Casimir inequalities for the spin-½ Heisenberg bond-alternating chain

Each cell n ∈ ℤ has spins aₙ and bₙ of length ½ (ħ = 1), and

H = Σₙ [4 aₙ·bₙ + bₙ·aₙ₊₁].

Bound the ground-state energy per cell, e, in exact rationals by adding angular momenta.

Bounds and percentage ranges are rounded outwards (lower ends down, upper ends up). The gap and percentages come from the printed bounds.

Averaged over n, let x = ⟨aₙ·bₙ⟩ and y = ⟨bₙ·aₙ₊₁⟩, so that e = 4x + y. A block here is two groups of spins, with one coupling inside each and one between them. The pairs in a group of total length A add up to [A(A + 1) − Σs(s + 1)]/2, and groups of lengths A ≥ B have a scalar product in [−B(A + 1), AB]. A block's lowest level is a linear inequality on the means, and a linear program combines these.

Single bonds give x ≥ −3/4 and y ≥ −3/4, so e ≥ −3 − 3/4 = −15/4 = −3.75.

Blocks of three spins:
- b₁·(a₁ + a₂) ≥ −½×(1 + 1), so x + y ≥ −1 (the last optimum had −3/2).
Then e = 3x + (x + y) ≥ −9/4 − 1 = −13/4 = −3.25. An optimal point is x = −3/4, y = −1/4. Such blocks of four, five or six gain nothing in x and y alone.

All two-group blocks of up to six among seven consecutive spins (ordered a₁, b₁, a₂, …), with 9 unknowns, stay at −13/4.

From above, take products of blocks in which two groups at full length are coupled to their least total spin. The projection theorem gives the moments, and a bond between blocks has their product. Periods of 1, 2, 3 and 4 cells were searched.
- Single spins, repeated every cell: point a₁ up and b₁ down. Then x = −1/4 and y = −1/4, so e ≤ −5/4 = −1.25.
- Pairs, repeated every cell: couple a₁ with b₁ to a singlet, so that ⟨a₁·b₁⟩ = −3/4. Then x = −3/4 and y = 0, so e ≤ −3.
- Up to five spins: nothing lower was found.

Numerically, weighted clusters of 13 spins certify e ≥ −3.02503 (0.9 s for the best cluster tried), and a matrix-product state of bond dimension 16 certifies e ≤ −3.02501 (0.5 s). The gap between the rational bounds −13/4 and −3 is 0.250, about 8.3% of |e| ≈ 3.02501. By the numerical bounds, the rational lower bound's own error is 89 to 90% of that gap.

The matrix-product state has x = −0.7433 and y = −0.0518 (uncertified). Its excess over −13/4 is the sum of each inequality's slack times its multiplier:

inequality | slack | multiplier | product
x ≥ −3/4 | 0.0067 | 3 | 0.0201
x + y ≥ −1 | 0.2049 | 1 | 0.2049

These products, from the rounded means, add up to 0.2250.

With coupling J on the y bonds, e = 4x + Jy. The inequalities above give:

J | optimal x, y | e ≥
0 to 4 | −3/4, −1/4 | −3 − (1/4)J
4 to 16 | −1/4, −3/4 | −1 − (3/4)J